The C1–C2 spin correlation in the aniline radical cation from energy bounds alone

The aniline radical cation, C₆H₇N⁺, is the planar ring C(NH₂)–CH–CH–CH–CH–CH, numbered 1 to 6 in that order, with N7 on C1. The ring atoms lie on a circle in the yz plane, with z pointing from its centre to C1 and numbers increasing from +z towards +y, and outside bonds are radial (120° angles within substituents). Its bonds, and their symmetric copies, are C1–C2 = 1.44, C2–C3 = 1.38, C3–C4 = 1.42, C1–N7 = 1.34, N–H = 1.01 and C–H = 1.09 Å. Ĥ is the Coulomb Hamiltonian of 7 π electrons (42 more are frozen) in 7 orbitals: π₁² π₂² π₃² π₄¹ of Hartree–Fock (ROHF) in cc-pVDZ, and the 3 virtual π combinations closest to the STO-3G space. Its rounded integrals define a finite-basis problem, not the continuum one. Energies are in mEh, with totals counted from E(ROHF) = −285.510 Eh. The spin-averaged Fock levels are π₁ −738 (40% on N7), π₂ −629 (33% on N7), π₃ −541 (26% each on C2 and C6), π₄ −357 (37% on C4), π₅ 47 (39% on C1), π₆ 56 (26% each on C3 and C5) and π₇ 257 (17% each on C3 and C5). Percentages are uncertified weights of orbitals on atoms and, below, of vectors in excitations i → a of the ROHF determinant (only the largest are listed).

ψ is the lowest of 404 ²B₁ states (in C₂v), and A is the C1–C2 spin correlation, the scalar product of the π spins on the two atoms, averaged over its C₂v images. Operators are projected on these states. Atomic orbitals are the valence STO-3G functions, projected on the active orbitals and Löwdin-orthogonalized. Enclose ⟨A⟩ in ψ from the concavity of the lowest energy of Ĥ + λA, using a sharp floor under the second level and these trial states, found anew at each λ in fixed orbitals: configuration interaction truncated by excitation rank. Bounds are rounded outwards. Widths are taken from the printed bounds; other table entries, intermediate steps and diagnostics use unrounded values.

As exceptions, the worked example's bounds on ⟨A⟩, its δ, each λ* and ratios quoted in the text come from the printed numbers. The Ritz bound U is rounded up, and Temple's L down.

The ROHF value is −0.0608. A's spectrum lies between A₋ = −0.5 and A₊ = 0.25. With ψ as a trial state, the lowest ²B₁ level of Ĥ + λ(A + 0.06) obeys E₀(λ) ≤ E₀(0) + λ(⟨A⟩ + 0.06). So ⟨A⟩ is enclosed by a Ritz bound U ≥ E₀(0) and Temple's L = E − σ²/(β − E) ≤ E₀(±λ), where E and σ are a trial state's mean energy and spread. β is the second level (at λ = 0, 73% π₂ → π₄) rounded down, and is proved by an untimed Cholesky factorization after lifting the lowest state. λ is in mEh.

CISDT (239 functions) has U = −67.1. At λ = 200, L = −75.35 − 58.890²/(42 + 75.35) ≈ −105.0, so ⟨A⟩ ≥ −0.06 + (−105.0 + 67.1)/200 ≈ −0.25. At λ = −500, L = −82.27 − 57.671²/(72 + 82.27) ≈ −103.9, so ⟨A⟩ ≤ −0.06 + (−67.1 + 103.9)/500 ≈ 0.02.
λ | E | σ | β | L | ⟨A⟩
−1000 | −131.9 | 86.2 | 17 | −181.9 | ≤ 0.06
−500 | −82.3 | 57.7 | 72 | −103.9 | ≤ 0.02
−200 | −67.8 | 49.0 | 81 | −84.0 | ≤ 0.03
−100 | −66.5 | 48.7 | 77 | −83.0 | ≤ 0.10
0 | −67.2 | 50.1 | 69 | −85.6 | –
50 | −68.3 | 51.5 | 63 | −88.6 | ≥ −0.49
100 | −70.1 | 53.5 | 57 | −92.6 | ≥ −0.32
200 | −75.4 | 58.9 | 42 | −105.0 | ≥ −0.25
500 | −106.3 | 85.2 | −18 | −188.5 | ≥ −0.31
1000 | −204.5 | 145 | −149 | −584.1 | ≥ −0.58

Summed over excited states, the uncertified curvature −E₀″(0) is χ = 2×0.110²/211 (59% π₁ → π₄) + 2×0.0454²/327 (45% π₃ → π₆) + 2×0.0531²/406 (18% π₂ π₃ → π₄ π₆) + 2×0.0607²/442 (26% π₂ → π₅) + … ≈ 0.000237. If the uncertainty δ = U − L(0) = 18.5 and χ stayed constant, ±λ would give a width of 2δ/λ + χλ, which is least, 0.19, at λ* = √(37.0/0.000237) ≈ 400. At the two best λ, though, E − L is 30 and 22. Of the actual 0.27, rounding aside, about 67% comes from the errors of L, 29% from curvature and the rest from the error of U.

For each trial space, trying round λ in a range set by λ*, the excitation gap and A's spread, and with the width in units of 0.0184, the distance from ROHF's −0.0608 to the uncertified true −0.0792:
trial | dimension | ms each | δ | λ* | best λ tried | lower | upper | width
ROHF | 1 | <0.1 | 750 | 2500 | 200, −500 | A₋ | A₊ | 41
CIS | 15 | 0.3 | 520 | 2100 | 200, −1000 | A₋ | A₊ | 41
CISD | 89 | 0.6 | 41 | 590 | 200, −500 | −0.41 | 0.08 | 27
CISDT | 239 | 4 | 18 | 400 | 200, −500 | −0.25 | 0.02 | 15
CISDTQ | 361 | 10 | 0.86 | 85 | ±100 | −0.103 | −0.059 | 2.4
CISDTQ5 | 399 | 13 | 0.17 | 38 | ±50 | −0.090 | −0.070 | 1.1

From CISDT to CISDTQ5, δ shrinks 110-fold and the width 14-fold. The ROHF value, −0.0608, is first excluded by CISDTQ5, and that proves that correlation in this space lowers ⟨A⟩ by 0.009 to 0.030. ⟨A⟩ is negative, as CISDTQ is the first to prove.